Slowest relaxation of a stirred mixture of 3 species

N particles react by
A + B ⇌ A + C, k = 3 forward, 3 back
A + B ⇌ B + C, k = 4 forward, 2 back
at rates k·nn′/N, or k·n(n − 1)/N for like reactants. Bound the master equation's least nonzero decay rate Δ, over all compositions, as N → ∞.

All bounds are rounded outwards (lower ones down, upper ones up). The percentage width comes from the printed bounds.

Write dp/dt = −Hp/N. Detailed balance holds at A:B:C = 1:2:2, so H is similar to a sum of positive terms hᵢⱼ, one for each pair of particles. Two particles: H = [[7,−3,−2], [−3,3,0], [−4,0,2]] on AB,AC,BC; and H = 0 on any other pair. So a pair term has norm at most 9.465.

Upper bounds. The fractions obey a′ = −4ab + 2bc, b′ = −3ab + 3ac, c′ = 7ab − 3ac − 2bc. Near an equilibrium, linear observables are eigenfunctions up to an error of order 1/√N, so each nonzero eigenvalue x of the linearized dynamics is at least Δ. Among the species present, its matrix is minus the Jacobian. For absent species it is instead minus the rate matrix of one such particle in that background, which counts as lost when a reaction leaves two of them. For example, by composition A:B:C,
1:0:0 has [[0,0,0], [0,7,−3], [0,−3,3]], x(x² − 10x + 12) = 0, so Δ ≤ 5 − √13 ≤ 1.395.
0:1:0 has [[7,0,−2], [0,0,0], [−4,0,2]], x(x² − 9x + 6) = 0, so Δ ≤ (9 − √57)/2 ≤ 0.7251.
0:0:1 has [[3,0,0], [0,2,0], [0,0,0]], x(x − 2)(x − 3) = 0, so Δ ≤ 2.
1:2:2 has [[8,0,−4], [0,3,−3], [−8,−3,7]]/5, x(5x² − 18x + 12) = 0, so Δ ≤ (9 − √21)/5 ≤ 0.8835.

Lower bounds. H² sums products of pair terms that coincide (≥ 0), share one particle (T) or are disjoint (R ≥ 0). If T + tR ≥ κH for n particles and some fixed t, averaging over the n-subsets of N particles gives T + tR(n − 3)/(N − 3) ≥ κH(N − 2)/(n − 2). For large N the left side is at most H², so Δ ≥ κ/(n − 2). For n = 3, κ is the least generalized eigenvalue away from the zero mode. On the class of connected states on which H acts:
AAB,AAC,ABB,ABC,ACC,BBC,BCC: H = [[14,−6,0,−2,0,0,0], [−6,6,0,0,0,0,0], [0,0,14,−3,0,−4,0], [−8,0,−6,12,−6,0,−4], [0,0,0,−3,6,0,0], [0,0,−8,0,0,4,0], [0,0,0,−4,0,0,4]], T = [[116,−60,12,−34,12,0,8], [−60,36,0,6,0,0,0], [24,0,114,−48,18,−36,12], [−136,24,−96,116,−48,12,−28], [24,0,18,−24,18,0,0], [0,0,−72,12,0,24,0], [32,0,24,−28,0,0,8]], κ⁶ − 24κ⁵ + 168κ⁴ − 168κ³ − 1584κ² + 2592κ + 1728 = 0, κ = −2.755
That proves nothing.

Lower bounds on Δ as n grows. Knabe's version uses only the n-particle gap ε and the pair term's norm, and the other columns are κ/(n − 2):
n | largest matrix | gap ε of H ≥ | Knabe (ε − 9.465)/(n − 2) | t = 0 | t = 1 | t = 100 | seconds
3 | 7 | 1.862 | none | fails (≈ −2.8) | fails (≈ −2.8) | fails (≈ −2.8) | 0.01
4 | 12 | 2.15 | none | fails (≈ −1.6) | fails (≈ −1.3) | fails (≈ −0.43) | 0.01
5 | 18 | 2.505 | none | fails (≈ −1.1) | fails (≈ −0.72) | 0.152 | 0.01
7 | 33 | 3.402 | none | fails (≈ −0.59) | fails (≈ −0.14) | 0.566 | 0.01
10 | 63 | 5.188 | none | fails (≈ −0.23) | 0.196 | 0.699 | 0.02
15 | 133 | 8.985 | none | fails (≈ −0.019) | 0.438 | 0.7178 | 0.07
25 | 348 | 16.56 | 0.308 | 0.0716 | 0.592 | 0.7212 | 0.8

So 0.7212 ≤ Δ ≤ 0.7251, a width of 0.54% of the upper bound. A worst state (uncertified) at n = 25, t = 100 has mean composition 1:96:3%, against 0:100:0% for the best equilibrium above.